Two unequal rooms joined by two doors

The hard box 0 < x < 11, 0 < y < 8 has a thin hard wall at x = 9, open for 0 < y < 1 and 3 < y < 8. Bound the lowest levels of the continuum −∇².

Bounds, including those on the lowest level's shift, are rounded outwards (lower ones down, upper ones up). Gaps, percentages and the shift come from the printed numbers.

Without the wall, the first levels are 185π²/7744 = 0.2358 and 377π²/7744 = 0.4805. With the doors shut, the first is 145π²/5184 = 0.2760595. At energy E, the mode sin qy with q = mπ/8 has κ = √(q² − E), and with unit value at the wall and zero at both ends, its slope drops there by D = κ(coth 9κ + coth 2κ).

Weinstein's method lowers the levels by relaxing ψ = 0 on the wall to the single condition ∫gψ dy = 0. Take g = 1 on (1, 1.25), 3 on (1.25, 2.75) and 12 on (2.75, 3), so that G = ∫g sin qy dy = [cos(q) + 2 cos(5q/4) + 9 cos(11q/4) − 12 cos(3q)]/q. At E = 0.255:

m | κ | D | G | G²/D ≤
1 | 0.3174704i | −0.6553 | 5.954 | −54.09
2 | 0.6015 | 1.322 | 6.752 | 34.49
3 | 1.064 | 2.159 | 2.299 | 2.45
4 | 1.4874 | 2.983 | −2.680 | 2.41
5 | 1.8974 | 3.797 | −3.721 | 3.65
6 | 2.3014 | 4.603 | −0.988 | 0.22
7 | 2.702 | 5.404 | 1.589 | 0.47
8 | 3.101 | 6.202 | 1.026 | 0.17
9 | 3.498 | 6.996 | −1.563 | 0.35
10 | 3.8944 | 7.789 | −2.689 | 0.93

The later terms add at most 4.25, for a total of at most −4.7. A negative total means that the constraint removes the one level below E, so λ₁ ≥ 0.255. From above, let ψ solve −∇²ψ = Eψ in each room. Across the doors it is piecewise linear, with 0 at the ends and 0 at 0.5, 2 at 3.5 and 3 at 5.5. Its transform is F = [−4 sin(3q) + 7/2 sin(7q/2) + 17/10 sin(11q/2)]/q². At E = 0.258:

m | κ | D | F | F²D ≤
1 | 0.32216i | −0.8755 | 7.462 | −48.74
2 | 0.5990 | 1.318 | −4.960 | 32.43
3 | 1.063 | 2.157 | −0.755 | 1.23
4 | 1.4864 | 2.981 | 1.1053 | 3.65
5 | 1.8967 | 3.795 | 0.469 | 0.84
6 | 2.301 | 4.602 | 0.190 | 0.17
7 | 2.7016 | 5.403 | −0.454 | 1.12
8 | 3.1003 | 6.201 | −0.527 | 1.73
9 | 3.4976 | 6.995 | 0.317 | 0.71
10 | 3.894 | 7.788 | 0.435 | 1.48

The later terms add at most 2.88, for a total of at most −2.5. This has the sign of ∫|∇ψ|² − Eψ², so λ₁ ≤ 0.258. With several functions of each kind the sums become matrices, whose negative eigenvalues count the levels. The first row below starts afresh, with a constant g on each piece of wall and a single hat function in each door, and later rows subdivide these, most finely near the wall's tips.

functions g, ψ | λ₁ | λ₂ | λ₃ | λ₄ | λ₁'s gap/shift | time
1, 2 | 0.2537 to 0.2612 | 0.528 to 0.558 | 0.7249 to 0.7283 | 0.908 to 0.932 | 38% | 0.2 s
6, 5 | 0.2560 to 0.2572 | 0.5385 to 0.5437 | 0.7250 to 0.7270 | 0.9171 to 0.9255 | 6.1% | 0.2 s
10, 12 | 0.25628 to 0.25650 | 0.5394 to 0.5404 | 0.7250 to 0.7254 | 0.9177 to 0.9190 | 1.1% | 0.3 s
20, 27 | 0.256354 to 0.256380 | 0.5396 to 0.5398 | 0.7251 to 0.7252 | 0.9178 to 0.9181 | 0.13% | 0.4 s

The shift of λ₁ from the shut room is 0.01967 to 0.01971, and the table divides by the first. That is 49% of what removing the wall would give, with 75% of it open.